Stark shift of 3,4-difluorophenol at 40 kV/cm

Treat 3,4-difluorophenol (SMILES Oc1ccc(F)c(F)c1), with the dihedral C(on the substituted side)–C–O–H near 0°, as a rigid rotor with principal axes a, b and c, ignoring nuclear spin and any torsion or inversion (whose tunnelling can average away a component of a real dipole). Its calculated dipole (B3LYP/def2-SVPD) is 2.29 D along the a axis and 0.53 D along the b axis. With no angular momentum about the field, a state is a function of the field's direction n = (x, y, z) in the frame (a, b, c). In GHz, with its rounded rotational constants, a coupling of 0.5034 per D·kV/cm and L = −i n×∇ on the unit sphere,

H = 3.06 L_x² + 1.3 L_y² + 0.912 L_z² − 46.1x − 10.7y.

Bound its lowest eigenvalue E, and how well 40 kV/cm orients the dipole. All claims are about this model, not about experiment.

Bounds, including derived ones and any figure marked "at least", are rounded outwards (lower ones down, upper ones up), and the field term's minimum is rounded down. Gaps and percentages come from the printed bounds.

The field term alone gives E ≥ −47.3255. To use the kinetic energy, take Barta's bound E ≥ min Hψ/ψ with ψ = exp(k·n). The linear part of this local energy is (2.212k_x − 46.1)x + (3.972k_y − 10.7)y, when k_z = 0, and the rest is −3.06(n×k)_x² − 1.3(n×k)_y² − 0.912(n×k)_z². Cancelling the linear part, with k ≈ (20.8, 2.69, 0), proves E ≥ −587, worse than before. The better choice k = (3.9, 0.8, 0) has

Hψ/ψ ≈ −37.473x − 7.522y − 0.584x² + 5.691xy − 13.872y² − 21.731z².

Add 21.74(x² + y² + z² − 1), which is zero, and complete the squares:

21.16(x + 0.1345y − 0.8856)² + 7.486(y − 0.1658)² + 0.0086z² − 38.539.

Done in exact fractions, this gives E ≥ −38.54.

From above, k = (4.5, 0.9, 0) has |⟨n⟩| = coth 2|k| − 1/(2|k|) = 0.8910466, with |k| = 4.589118, and energy (0.8910466/4.589118)(1.106·4.5² + 1.986·0.9² − 46.1·4.5 − 10.7·0.9). Hence E ≤ −37.488.

For a convergent ladder, keep the spherical harmonics up to J, and within the rest replace the field term by its minimum, about −47.3255. That lowers H and leaves only shell J + 1 coupled; higher shells lie above 0.912(J + 2)(J + 3) − 47.3255. At J = 0 the coupled levels solve E = −46.1²/[3(−45.11 − E)] − 10.7²/[3(−43.35 − E)], the rest of shell 1 lies at −42.97, and the bound is the least of all these.

J | lower | Ritz (upper) | gap/|E| | time
0 | −58 | 0 | 155% | 5 ms
1 | −55 | −26 | 77% | 4 ms
2 | −49 | −34 | 40% | 4 ms
3 | −42.1 | −36.6 | 15% | 5 ms
4 | −38.03 | −37.36 | 1.8% | 7 ms
5 | −37.553 | −37.503 | 0.13% | 7 ms
6 | −37.5242 | −37.5210 | 0.0085% | 8 ms
7 | −37.52268 | −37.52252 | 0.00043% | 10 ms
8 | −37.522613 | −37.522606 | 1.9×10⁻⁵% | 20 ms
9 | −37.522611 | −37.522610 | 2.7×10⁻⁶% | 30 ms

So the exponentials miss E by 2.7% from below and 0.092% from above, and the ladder passes them at J = 4 and J = 5. Second-order perturbation theory, −(46.1²/2.212 + 10.7²/3.972)/3 = −330, is too low by at least 290. Harmonic libration about the field, with quanta 9.291 and 11.47, gives half their sum less 47.3255, or −36.95, too high by at least 0.57. Taken alone, the dipole along a gives [−36.582, −36.581] and the dipole along b gives [−5.2912, −5.2911]; their sum is too low by at least 4.3.

E is concave in the field, and its slope against the relative field is −√(46.1² + 10.7²)⟨cos⟩, for the angle between dipole and field. At 39.6 and 40.4 kV/cm it is at least −37.10146 and −37.94403, against at most −37.52261 midway. So (−37.10146 + 37.52261)/0.01 ≤ √(46.1² + 10.7²)⟨cos⟩ ≤ (−37.52261 + 37.94403)/0.01, and for 3,4-difluorophenol ⟨cos⟩ lies in [0.88990, 0.89048]. The last Ritz state has ⟨n⟩ = (0.873, 0.175, 0), uncertified, for a dipole along (0.974, 0.226, 0). The next eigenvalue of this H, 2.212 above E without a field, lies in [−26.40343, −26.40341] by the last row's matrices, which is 11.1191 to 11.1193 above it.

Gaps and ratios use the printed bounds unless stated. Intermediate decimals and uncertified values are each rounded from full precision, but the libration estimate uses the printed ones. The comparisons with E use the table's best bounds, which are tighter than the worked exponentials'.